Checking a proposed bound for the XY model in a field on a triangle

Each site has a spin ½ with Pauli matrices X, Y, Z, and a string is a product of these. A bound on the lowest eigenvalue E₀ is claimed by adding the numbered lines. Is the proof sound, and is the claim true?
  (a) H = −3X₁X₂ − 3X₁X₃ − 3X₂X₃ − 2Y₁Y₂ − 2Y₁Y₃ − 2Y₂Y₃ − 2X₁ − 2X₂ − 2X₃
    (1) −2X₂ ≥ −2
    (2) −2X₁ − 3X₁X₂ − 2Y₁Y₃ ≥ −√17, as these anticommute
    (3) −2Y₁Y₂ − 3X₂X₃ ≥ −√13, as these anticommute
    (4) −2X₃ ≥ −2
    (5) −3X₁X₃ − 2Y₂Y₃ ≥ −√13, as these anticommute
    Claim: E₀ ≥ −4 − 2√13 − √17
  (b) H = −3X₁X₂ − 3X₁X₃ − 3X₂X₃ + 2Y₁Y₂ + 2Y₁Y₃ + 2Y₂Y₃ − Z₁ − Z₂ − Z₃
    (1) 2Y₁Y₂ + 2Y₁Y₃ + 2Y₂Y₃ ≥ −2, as the strings commute, and their product keeps the three terms from all being negative
    (2) −Z₁ − 3X₁X₂ − 3X₁X₃ ≥ −√19, as these anticommute
    (3) −Z₂ − 3X₂X₃ ≥ −√10, as these anticommute
    (4) −Z₃ ≥ −1
    Claim: E₀ ≥ −3 − √10 − √19
  (c) H = −2X₁X₂ − 2X₁X₃ − X₂X₃ − Y₁Y₂ − Y₁Y₃ − 4Y₂Y₃ − Z₁ − 3Z₂ − 3Z₃
    (1) −2X₁X₂ − 2X₁X₃ − X₂X₃ ≥ −3, as one term is frustrated
    (2) −Z₁ − Y₁Y₂ ≥ −√2, as these anticommute
    (3) −3Z₂ − 4Y₂Y₃ ≥ −5, as these anticommute
    (4) −3Z₃ − Y₁Y₃ ≥ −√10, as these anticommute
    Claim: E₀ ≥ −8 − √2 − √10

Proved bounds are rounded outwards (lower ones down, upper ones up). Percentages come from the rounded numbers as printed.

(a) Line by line:
(1) (−2X₂)² = 4, so the minimum is −2.
(2) X₁ and X₁X₂ commute, and leave the cross term 2(−2X₁)(−3X₁X₂) = 12X₂. The square is 17 + 12X₂, so the minimum is −√29, not −√17.
(3) (−2Y₁Y₂ − 3X₂X₃)² = 13, so the minimum is −√13.
(4) (−2X₃)² = 4, so the minimum is −2.
(5) (−3X₁X₃ − 2Y₂Y₃)² = 13, so the minimum is −√13.
The left sides add up to H. With line (2) corrected, the argument proves only E₀ ≥ −2 − √29 − √13 − 2 − √13 = −4 − 2√13 − √29 ≥ −16.5963, against the claimed −4 − 2√13 − √17 ≈ −15.3342.

For an upper bound, take the state (unnormalized, with Z = 1 on ↑):
  |↑↑↑⟩ + 2|↑↑↓⟩ + 2|↑↓↑⟩ + 2|↑↓↓⟩ + 2|↓↑↑⟩ + 2|↓↑↓⟩ + 2|↓↓↑⟩ + |↓↓↓⟩ on sites 1, 2 and 3, with ⟨X₁⟩ = ⟨X₂⟩ = ⟨X₃⟩ = ⟨X₁X₂⟩ = ⟨X₁X₃⟩ = ⟨X₂X₃⟩ = 12/13, ⟨Y₁Y₂⟩ = ⟨Y₁Y₃⟩ = ⟨Y₂Y₃⟩ = 4/13
This gives ⟨H⟩ = −3·(12/13) − 3·(12/13) − 3·(12/13) − 2·(4/13) − 2·(4/13) − 2·(4/13) − 2·(12/13) − 2·(12/13) − 2·(12/13) = −204/13 ≤ −15.6923. That is below the claimed bound, so the claim is false.

Hence −16.5963 ≤ E₀ ≤ −15.6923, a gap of 5.8% of the trial energy's depth below the spectrum's mean (at 0). Numerically (uncertified) E₀ ≈ −15.7178, so the lower bound has 97% of the slack.

(b) Line by line:
(1) (Y₁Y₂)(Y₁Y₃) = Y₂Y₃, so when the first two terms are negative the third is positive. The cheapest term to give up leaves −2.
(2) X₁X₂ and X₁X₃ commute, and leave the cross term 2(−3X₁X₂)(−3X₁X₃) = 18X₂X₃. The square is 19 + 18X₂X₃, so the minimum is −√37, not −√19.
(3) (−Z₂ − 3X₂X₃)² = 10, so the minimum is −√10.
(4) (−Z₃)² = 1, so the minimum is −1.
The left sides add up to H. With line (2) corrected, the argument proves only E₀ ≥ −2 − √37 − √10 − 1 = −3 − √10 − √37 ≥ −12.2451, against the claimed −3 − √10 − √19 ≈ −10.5212.

For an upper bound, take the state:
  2|↑↑↑⟩ + |↑↓↓⟩ + |↓↑↓⟩ + |↓↓↑⟩ on sites 1, 2 and 3, with ⟨Z₁⟩ = ⟨Z₂⟩ = ⟨Z₃⟩ = 3/7, ⟨X₁X₂⟩ = ⟨X₁X₃⟩ = ⟨X₂X₃⟩ = 6/7, ⟨Y₁Y₂⟩ = ⟨Y₁Y₃⟩ = ⟨Y₂Y₃⟩ = −2/7
This gives ⟨H⟩ = −3·(6/7) − 3·(6/7) − 3·(6/7) + 2·(−2/7) + 2·(−2/7) + 2·(−2/7) − 3/7 − 3/7 − 3/7 = −75/7 ≤ −10.7142. That is below the claimed bound, so the claim is false.

Hence −12.2451 ≤ E₀ ≤ −10.7142, a gap of 14% of the trial energy's depth below the spectrum's mean (at 0). Numerically E₀ ≈ −10.7178, so the lower bound has over 99% of the slack.

(c) Line by line:
(1) (−X₁X₂)(−X₁X₃) = X₂X₃, so when the first two terms are negative the third is negative too. The least value is −5, not −3.
(2) (−Z₁ − Y₁Y₂)² = 2, so the minimum is −√2.
(3) (−3Z₂ − 4Y₂Y₃)² = 25, so the minimum is −5.
(4) (−3Z₃ − Y₁Y₃)² = 10, so the minimum is −√10.
The left sides add up to H. With line (1) corrected, the argument proves only E₀ ≥ −5 − √2 − 5 − √10 = −10 − √2 − √10 ≥ −14.5765, against the claimed −8 − √2 − √10 ≈ −12.5765.

For an upper bound, take the state:
  5|↑↑↓⟩ + 5|↑↓↑⟩ + 7|↓↑↑⟩ − |↓↓↓⟩ on sites 1, 2 and 3, with ⟨Z₁⟩ = 0, ⟨Z₂⟩ = ⟨Z₃⟩ = 12/25, ⟨X₁X₂⟩ = ⟨X₁X₃⟩ = 3/5, ⟨Y₁Y₂⟩ = ⟨Y₁Y₃⟩ = 4/5, ⟨X₂X₃⟩ = 9/25, ⟨Y₂Y₃⟩ = 16/25
This gives ⟨H⟩ = −2·(3/5) − 2·(3/5) − 9/25 − 4/5 − 4/5 − 4·(16/25) − 3·(12/25) − 3·(12/25) = −49/5 = −9.8. That does not contradict the claim.

On any set of mutually anticommuting strings P, Σ⟨P⟩² ≤ 1, because the operator Σ⟨P⟩P has the mean Σ⟨P⟩² and squares to that same number. These inequalities can be added with weights. The weighted sets
  2 × {X₁X₃, Y₁Y₂, Z₁}
  2 × {X₂X₃, Y₁Y₃, Z₃}
  5 × {X₁X₂, Y₂Y₃, Z₂}
  3 × {X₁X₃, Y₂Y₃, Z₃}
add up to 5⟨X₁X₂⟩² + 5⟨X₁X₃⟩² + 2⟨X₂X₃⟩² + 2⟨Y₁Y₂⟩² + 2⟨Y₁Y₃⟩² + 8⟨Y₂Y₃⟩² + 2⟨Z₁⟩² + 5⟨Z₂⟩² + 5⟨Z₃⟩² ≤ 12. By Cauchy–Schwarz, with each squared coupling divided by its coefficient in that sum,
  ⟨H⟩² ≤ 12·(4/5 + 4/5 + 1/2 + 1/2 + 1/2 + 16/8 + 1/2 + 9/5 + 9/5) = 552/5,
so E₀ ≥ −10.5072. The claim is true, though its proof was not sound.

Hence −10.5072 ≤ E₀ ≤ −9.8, a gap of 7.2% of the trial energy's depth below the spectrum's mean (at 0). Numerically E₀ ≈ −9.8280, so the lower bound has 96% of the slack.